Exactly solvable pieces for the SU(4) Heisenberg model on the kagome lattice

SU(4) spins, each with four colours, sit on the infinite kagome lattice (3.6.3.6). Its 2D cell has three sites (A1 to A3), and A2(0,1) is A2 shifted by (0,1) cells. Each cell's six bonds are equivalent, with J = 1: A1–A2, A1–A2(0,1), A1–A3, A1–A3(−1,1), A2–A3, A2–A3(−1,0).
H = Σ J Pᵢⱼ counts each bond once, and Pᵢⱼ swaps two sites' colours. Bound the ground-state energy per site, e.

Decimal bounds are rounded outwards (lower ones down, upper ones up). Gaps and percentages come from the printed numbers.

Let p be the mean of ⟨P⟩ over the bonds. There are 2 bonds per site, so e = 2p. An operator inequality on a small piece, averaged over its symmetry copies, constrains p in any state. Minimizing e under such constraints gives a lower bound. A piece's sites are numbered as listed. The sum C of all swaps within a set equals Σ (column − row) over the boxes of its Young diagram, which has at most four rows, and subsets' diagrams combine by the Littlewood–Richardson rule. Diagrams are given by row lengths, in the order of the C terms.

Single bonds allow −1 ≤ p ≤ 1, so e ≥ −2, with the optimum p = −1.

Stars.
(a) On the four-arm star {A1, A2, A3, A2(0,1), A3(−1,1)}, P₁₂+P₁₃+P₁₄+P₁₅ = C(1…5) − C(2…5) has minimum −3, at [2,1³] [2,1,1] (C = −5, −2), and next −2, for example at [2,2,1] [2,2] (C = −2, 0). Its four bonds give 4p ≥ −3, which the last optimum's −4 violates.
By (a), e = (1/2)(4p) ≥ −3/2, now at p = −3/4.

Simplices gain nothing, as p = −3/4 still satisfies the one inequality kept for these pieces: 3p ≥ −3, from equal weights on the triangle {A1, A2, A3}.

Pieces with weighted inner bonds gain nothing, as p = −3/4 still satisfies both inequalities kept for these pieces: −3p ≥ −3, from weights 1 (2–3) and −2 (1–2, 1–3) on the triangle {A1, A2, A3}; and 3p ≥ −3, from weights 2 (1–2, 1–3) and −1 (2–3) on the triangle {A1, A2, A3}.

Trial states give upper bounds.
A group of n sites, antisymmetrized in n colours, has P = −1 inside. Between groups of n and m sites with s colours in common, ⟨P⟩ = s/(nm).
Colour {A1, A2(0,1), A3(−1,1)} with 1,2,3, {A2, A1(0,−1), A3(−1,0)} with 2,3,4 and {A3, A2(1,0), A1(1,−1)} with 1,2,4, and repeat by (1,1) and (1,−2). Then p = (9 × (−1) + 9 × 2/9)/18 = −7/18, so e ≤ −7/9 < −0.7777.
Colour {A1, A2, A2(0,1), A3(−1,1)} with 1,2,3,4, {A3, A1(1,0), A2(1,0), A1(1,−1)} with 1,2,3,4 and {A1(0,1), A3(0,1), A2(0,2), A3(−1,2)} with 1,2,3,4, and repeat by (2,−2) and (1,1). Then p = (12 × (−1) + 12 × 1/4)/24 = −3/8, so e ≤ −3/4 = −0.75.
Random colours have e = 1/2, and the first state gains 23/18 on that.

Each row keeps the pieces above it, except in the last column. Gaps run from the exact fractions above to the −7/9 of the first state, relative to that gain.
pieces added | inequalities kept for these pieces (the strongest for each left side) | e ≥ | gap | e ≥ from these and single bonds
single bonds | 2 | −2.0000 | 96% | −2.0000
stars | 1 | −1.5000 | 57% | −1.5000
simplices | 1 | −1.5000 | 57% | −2.0000
pieces with weighted inner bonds | 2 | −1.5000 | 57% | −2.0000

So −1.5000 ≤ e ≤ −0.7777.

With unweighted pieces alone, the bound depends on the number of colours as follows:
colours | inequalities that decide | e ≥
2 | 3p ≥ 0 (triangle) | 0
3 | 4p ≥ −2 (four-arm star) | −1
4 | 4p ≥ −3 (four-arm star) | −3/2
5, 6 or 8 | p ≥ −1 (bond) | −2